Free energy of the spin-½ anisotropic XY ferromagnet in a field on the sodalite net at T = 6

The infinite sodalite net has sites A to F in each cell (x,y,z). The bonds are A–B, A–C, A–D(1,0,0), A–E(0,0,−1), B–C(0,1,0), B–D, B–F(0,0,−1), C–E, C–F(1,0,0), D–E(0,1,0), D–F, E–F and their translates, where a bare letter means cell 0. Each site has Pauli matrices X, Y, Z, and H is the sum of −2 XᵢXⱼ − YᵢYⱼ over bonds and −Zᵢ over sites. Bound f = −T ln tr e^(−H/T) per site.

Bounds are rounded outwards (lower ones down, upper ones up). Gaps and their scale Δ come from the printed numbers, and Δ is rounded up.

Cover the lattice with copies of a tile of N sites. The product of their Gibbs states gives Nf ≤ −T ln tr e^(−H_tile/T) + ⟨cut bonds⟩ (Gibbs–Bogoliubov). For a lower bound, put bonds related by H's symmetries in one class, and divide each coupling in the tile by the share of its class that the tiles keep. H is then the mean of that tiling's symmetric images, and as f is concave in H, Nf is at least the scaled tile's free energy.

The tile 1 = A, 2 = B, 3 = C, 4 = D, 5 = E, 6 = F has these levels.
even number of ↓: −13.443, −7.786, −7.265 (×4), −6.745, −3.349 (×4), −2√2 (×4), −1.088, 1.088, 2√2 (×4), 3.349 (×4), 6.745, 7.265 (×4), 7.786, 13.443
odd number of ↓: −8 − 2√7, −4 − 2√7, −2 − 2√7 (×2), −6 (×4), −4 (×2), 2 − 2√7 (×2), −8 + 2√7, 4 − 2√7, 0 (×4), −4 + 2√7, 8 − 2√7, −2 + 2√7 (×2), 4 (×2), 6 (×4), 2 + 2√7 (×2), 4 + 2√7, 8 + 2√7
With them unrounded, the trace is e^(2.24) + e^(2.22) + e^(1.55) + e^(1.30) + 2e^(1.22) + … ≈ 103.34, and the cut bonds average zero, so f ≤ −4.6380. Scaling 1–2, 1–3, 2–4, 3–5, 4–6, 5–6 by 2 makes the trace e^(4.33) + e^(4.28) + e^(2.78) + e^(2.57) + 4e^(2.09) + … ≈ 312.6, so f ≥ −5.7450.

Now order the sites by z, then y, then x, then letter. Give each a shield, a few earlier sites, and let h be its bonds to earlier sites plus its field. By strong subadditivity, f is at least the mean over sites of ⟨h⟩ − T[S(site and shield) − S(shield)]. Each term alone is at least −T ln λmax(R), where R is e^(−h/T) traced over the site.
A has the earlier neighbour E(0,0,−1), and R has eigenvalues 2.164, 2.176. Its shield then grows by B(0,−1,0), F(0,0,−1), F(1,0,−1).
B has the earlier neighbours A, F(0,0,−1), and R has eigenvalues 2.028, 2.144, 2.496, 2.612. Its shield then grows by A(−1,0,0), E(0,1,−1).
C has the earlier neighbours A, B(0,−1,0), and R has eigenvalues 2.028, 2.144, 2.496, 2.612. Its shield then grows by D(0,−1,0), D(1,−1,0).
D has the earlier neighbours B, A(−1,0,0), and R has eigenvalues 2.028, 2.144, 2.496, 2.612. Its shield then grows by C(−1,0,0), C.
E has the earlier neighbours C, D(0,−1,0), and R has eigenvalues 2.028, 2.144, 2.496, 2.612. Its shield then grows by D, C(−1,0,0).
F has the earlier neighbours E, D, C(−1,0,0), and R has eigenvalues 2.164 (×2), 2.176 (×2), 2.323, 2.354, 3.232, 3.237. Its shield then grows by E(−1,0,0).
So −ln(2.176 × 2.612 × 2.612 × 2.612 × 2.612 × 3.237) gives f ≥ −5.80. The Markov entropy decomposition instead minimizes that mean over density matrices that agree wherever their images under H's symmetries overlap, with shields grown to k sites. Its gap to the best tiling's f ≤ −4.6380 is given relative to Δ = 1.02, the most that the best lower bound lets f lie below −T ln 2.
k | unknown averages | f ≥ | gap/Δ | time
1 | 40 | −5.5372 | 88% | 0.2 s
2 | 50 | −5.3891 | 74% | 0.2 s
3 | 164 | −5.2263 | 58% | 0.9 s
4 | 768 | −5.1756 | 53% | 4 s

These are some uncertified averages in the density matrices that attain those bounds, with a dash where none of them holds the sites.
average | k = 1 | k = 2 | k = 4
⟨XX⟩ on A, B | 0.558 | 0.524 | 0.455
⟨YY⟩ on A, B | 0.105 | 0.122 | 0.127
⟨Z⟩ on A | 0.113 | 0.118 | 0.123
⟨XX⟩ on A, B(0,−1,0) | 0.934 | 0.537 | 0.413
⟨XX⟩ on E(0,0,−1), B(0,−1,0) | – | 0.928 | 0.411
⟨XX⟩ on A, F(0,0,−1) | 0.935 | 0.907 | 0.396

With translations as the only lattice symmetry, k = 3 gives −5.2905. For comparison, the high-temperature series −T ln 2 − (11/2)T⁻¹ + (85/12)T⁻³ is no bound. It is set beside the bounds on f here.
T | k = 3 ≥ | tiles ≤ | series
24 | −16.871 | −16.760 | −16.864
12 | −8.808 | −8.564 | −8.772
6 | −5.227 | −4.638 | −5.043
3 | −4.241 | −2.953 | −3.650
3/2 | −4.193 | −2.431 | −2.608